Weighted Anderson clusters for a spin-½ Heisenberg strip with four sites, one square and two pentagons per cell

Each cell n ∈ ℤ has spins aₙ, bₙ, cₙ and dₙ of length ½ (ħ = 1), and

H = Σₙ [aₙ·bₙ + aₙ·aₙ₊₁ + bₙ·bₙ₊₁ + bₙ·cₙ + dₙ·aₙ₊₁ + cₙ·dₙ].

Bound the ground-state energy per cell, e, by sharing each coupling among its copies in a finite cluster, equally and then optimally.

Gaps come from the printed, rounded bounds.

If the translates of K add up to H, then e is at least K's lowest level. All bounds are verified and rounded outwards. On the consecutive sites a₁, b₁, c₁, d₁, a₂, b₂ (written a₁…b₂), equal shares give

K = (1/2) (a₁·b₁ + a₂·b₂) + a₁·a₂ + b₁·b₂ + b₁·c₁ + d₁·a₂ + c₁·d₁.

The sectors of K begin at −2.5 for total spin 0 (5 multiplets), −2.042 for 1 (9), −0.411 for 2 (5) and 1.5 for 3 (1). So e ≥ −2.5.

On a₁…c₂, equal shares give

K = (1/2) (a₁·b₁ + a₂·b₂ + b₁·c₁ + b₂·c₂) + a₁·a₂ + b₁·b₂ + d₁·a₂ + c₁·d₁.

The sectors of K begin at −2.5183 for total spin ½ (14 multiplets), −1.813 for 3/2 (14), −0.433 for 5/2 (6) and 1.5 for 7/2 (1). So e ≥ −2.519.

The lowest multiplet has ⟨a₁·b₁⟩ = −0.209 and ⟨a₂·b₂⟩ = −0.194; ⟨b₁·c₁⟩ = −0.02 and ⟨b₂·c₂⟩ = −0.25. To first order, moving part of a positive coupling to a copy with a higher mean raises the level. Optimizing and rounding gives

K = 0.5 a₁·b₁ + 0.5 a₂·b₂ + a₁·a₂ + b₁·b₂ + 0.75 b₁·c₁ + 0.25 b₂·c₂ + d₁·a₂ + c₁·d₁.

The sectors of K begin at −2.486 for total spin ½, −1.880 for 3/2, −0.420 for 5/2 and 1.5 for 7/2. So e ≥ −2.486. This cluster's −2.485 in the table below uses the shares before rounding.

Matrix-product states of bond dimension χ give e ≤ −1.709 (χ = 2), −1.826 (χ = 4), −1.990 (χ = 8), −1.998 (χ = 16) and −2.000 (χ = 32 to 48). For 12 of the 27 clusters tried, picked by their results, the table has the lower bound with equal shares, that level's total spin, and the bound with optimized shares. A gap is the distance to −2.000 as a fraction of |e| ≈ 2.000.

cluster | spins | states | equal shares | total spin | gap | optimized | gap | time
a₁…b₂ | 6 | 64 | −2.5 | 0 | 25% | −2.5 | 25% | 0.01 s
a₁…c₂ | 7 | 128 | −2.519 | ½ | 26% | −2.485 | 24% | 0.04 s
b₁…a₃ | 8 | 256 | −2.454 | 0 | 23% | −2.454 | 23% | 0.04 s
a₁…a₃ | 9 | 512 | −2.291 | ½ | 15% | −2.256 | 13% | 0.07 s
a₁…b₃ | 10 | 1024 | −2.182 | 0 | 9.1% | −2.095 | 4.8% | 0.09 s
b₁…c₃ | 10 | 1024 | −2.388 | 0 | 19% | −2.256 | 13% | 0.1 s
c₁…d₃ | 10 | 1024 | −2.497 | 0 | 25% | −2.467 | 23% | 0.06 s
d₁…a₄ | 10 | 1024 | −2.388 | 0 | 19% | −2.256 | 13% | 0.1 s
a₁…c₃ | 11 | 2048 | −2.242 | ½ | 12% | −2.095 | 4.8% | 0.2 s
b₁…a₄ | 12 | 4096 | −2.145 | 0 | 7.3% | −2.078 | 3.9% | 0.2 s
a₁…a₄ | 13 | 8192 | −2.122 | ½ | 6.1% | −2.066 | 3.3% | 0.5 s
a₁…b₄ | 14 | 16384 | −2.137 | 0 | 6.9% | −2.059 | 3.0% | 2 s

So −2.059 ≤ e ≤ −2.000. The lower bound comes from the row a₁…b₄, whose shares are listed below. Optimized, a₁…b₃ already beats the −2.122 of 13 spins with equal shares. The cluster c₁…d₃, which cuts a₁·a₂, b₁·b₂, b₁·c₁ on the left and a₃·a₄, b₃·b₄, d₃·a₄ on the right, leaves an optimized gap of 0.467, which is 4.9 times the 0.095 of a₁…b₃, which cuts a₀·a₁, b₀·b₁, d₀·a₁ on the left and a₃·a₄, b₃·b₄, b₃·c₃ on the right.

On a₁…b₄, the rounded shares below, listed from left to right, prove e ≥ −2.059. At the optimum, some state of the lowest level gives all copies of a term one mean. The means are uncertified.

term | copies' means at equal shares | new shares | common mean at the optimum | trial state
aₙ·bₙ | −0.36, −0.28, −0.28, −0.36 | 0.04, 0.46, 0.46, 0.04 | −0.307 | −0.424
aₙ·aₙ₊₁ | −0.53, −0.26, −0.51 | 0.21, 0.5, 0.29 | −0.404 | −0.330
bₙ·bₙ₊₁ | −0.51, −0.26, −0.53 | 0.29, 0.5, 0.21 | −0.404 | −0.330
bₙ·cₙ | −0.13, −0.16, −0.09 | 0.22, 0.46, 0.32 | −0.128 | −0.103
dₙ·aₙ₊₁ | −0.09, −0.16, −0.13 | 0.32, 0.46, 0.22 | −0.128 | −0.103
cₙ·dₙ | −0.70, −0.67, −0.70 | 0.22, 0.56, 0.22 | −0.687 | −0.710

Periodic rings have the uncertified energies per cell −1.9337 for 3 cells (above [−2.059, −2.000]) and −2.0411 for 4 (inside).

With coupling J on cₙ·dₙ, the cluster a₁…c₂ has these rounded best shares. The upper bounds use χ ≤ 16.

J | equal-share bound | shares of aₙ·bₙ | bₙ·cₙ | e ≥ | e ≤
0.25 | −2.088 | 0.24, 0.76 | 0.31, 0.69 | −2.076 | −1.812
0.5 | −2.177 | 1, 0 | 0.75, 0.25 | −2.150 | −1.800
1.5 | −2.874 | 0.25, 0.75 | 0.75, 0.25 | −2.840 | −2.358
2 | −3.236 | 0.25, 0.75 | 0.75, 0.25 | −3.201 | −2.723